Rabi model with a Kerr term: second level of a sector

A doublet (σz = ±1, σ₊ = σ₋† = |↑⟩⟨↓|) couples to an untruncated oscillator a. In units of a's quantum,
H = a†a + 0.5σz + 0.2a†²a² + 0.6(a + a†)(σ₊ + σ₋).
Enclose the second-lowest eigenvalue E among the states that H connects to |0,↓⟩ (no quanta).

Bounds are rounded outwards (lower ones down, upper ones up). Gaps come from the printed numbers.

aσ₊ annihilates |0,↓⟩, and a†σ₊ and a†σ₋ alternately generate |0,↓⟩, |1,↑⟩, |2,↓⟩, |3,↑⟩, |4,↓⟩, …. In this chain d(n) = ⟨n|H|n⟩ and β(n) = ⟨n−1|H|n⟩², counting sites from 0.
|2j,↓⟩: d(2j) = 2j − 0.5 + 0.2(2j)(2j−1) = 0.8j² + 1.6j − 0.5, β(2j) = 0.36(2j).
|2j+1,↑⟩: d(2j+1) = (2j+1) + 0.5 + 0.2(2j+1)(2j) = 0.8j² + 2.4j + 1.5, β(2j+1) = 0.36(2j+1).
Thus d = −0.5, 1.5, 1.9, 4.7, 5.9, 9.5, 11.5, 15.9, … and β = 0, 0.36, 0.72, 1.08, 1.44, 1.8, 2.16, 2.52, ….

For any weight q > 0, a link can lower the energy by at most qψ(n)² + (β/q)ψ(n−1)², by a completed square. So H ≥ diag R, with R(n) = d(n) − q(n) − β(n+1)/q(n+1) and q(0) = 0. For the tail, q(2j) = 2j and q(2j+1) = 2j+1 give
R(2j) = 0.8j² + 1.6j − 0.5 − 2j − 0.36 = 0.8j² − 0.4j − 0.86,
R(2j+1) = 0.8j² + 2.4j + 1.5 − (2j+1) − 0.36 = 0.8j² + 0.4j + 0.14.
Beyond site 5, R(n) ≥ R(6) = 5.14 ≥ x = 0.83, so there the pivots of H − x, eliminated inwards by p(n) = d(n) − x − β(n+1)/p(n+1), are at least q(n). From q(6) = 6, rounding down:
p(5): 8.67 − 2.16/6 → 8.31
p(4): 5.07 − 1.8/8.31 → 4.853
p(3): 3.87 − 1.44/4.853 → 3.573
p(2): 1.07 − 1.08/3.573 → 0.767
p(1): 0.67 − 0.72/0.767 → −0.269
p(0): −1.33 + 0.36/0.269 → 0.008
With one negative pivot, Sylvester's law of inertia allows at most one level below x, so E ≥ 0.83.

Cutting the chain after site 5 can only raise each level (Ritz). At x = 0.832, rounding up:
p(5): 8.668 → 8.668
p(4): 5.068 − 1.8/8.668 → 4.861
p(3): 3.868 − 1.44/4.861 → 3.572
p(2): 1.068 − 1.08/3.572 → 0.766
p(1): 0.668 − 0.72/0.766 → −0.271
p(0): −1.332 + 0.36/0.271 → −0.003
Two are negative, so E < 0.832.

Likewise, with more digits and enough sites to converge, for levels 1 to 3:
level | uncoupled | lower | upper
1 | −0.5 | −0.6907 | −0.6906
2 | 1.5 | 0.8311 | 0.8312
3 | 1.9 | 2.3428 | 2.3429
Levels 2 and 3 stay at least 1.51 apart.

Levels 1 to 3 have the mean spacing D ≈ 1.52. Each row is a separate certificate, whose pivots keep more digits than the worked ones.
last site kept | lower (pivots) | upper (chain cut there) | gap/D | time
1 | −0.46 (tail) | 1.67 | 1.4 | 3 ms
2 | 0.80 | 0.98 | 0.12 | 3 ms
3 | 0.828 | 0.843 | 0.0099 | 4 ms
4 | 0.83076 | 0.83166 | 5.9e-4 | 3 ms
6 | 0.83114557 | 0.83114602 | 3.0e-7 | 3 ms
7 | 0.8311458095 | 0.8311458146 | 3.4e-9 | 4 ms
(tail): set by the least R further out.

The uncertified eigenvector's largest weights are 48.3% on |2,↓⟩, 39.4% on |1,↑⟩ and 8.0% on |0,↓⟩, with ⟨a†a⟩ ≈ 1.49 and ⟨σz⟩ ≈ −0.130.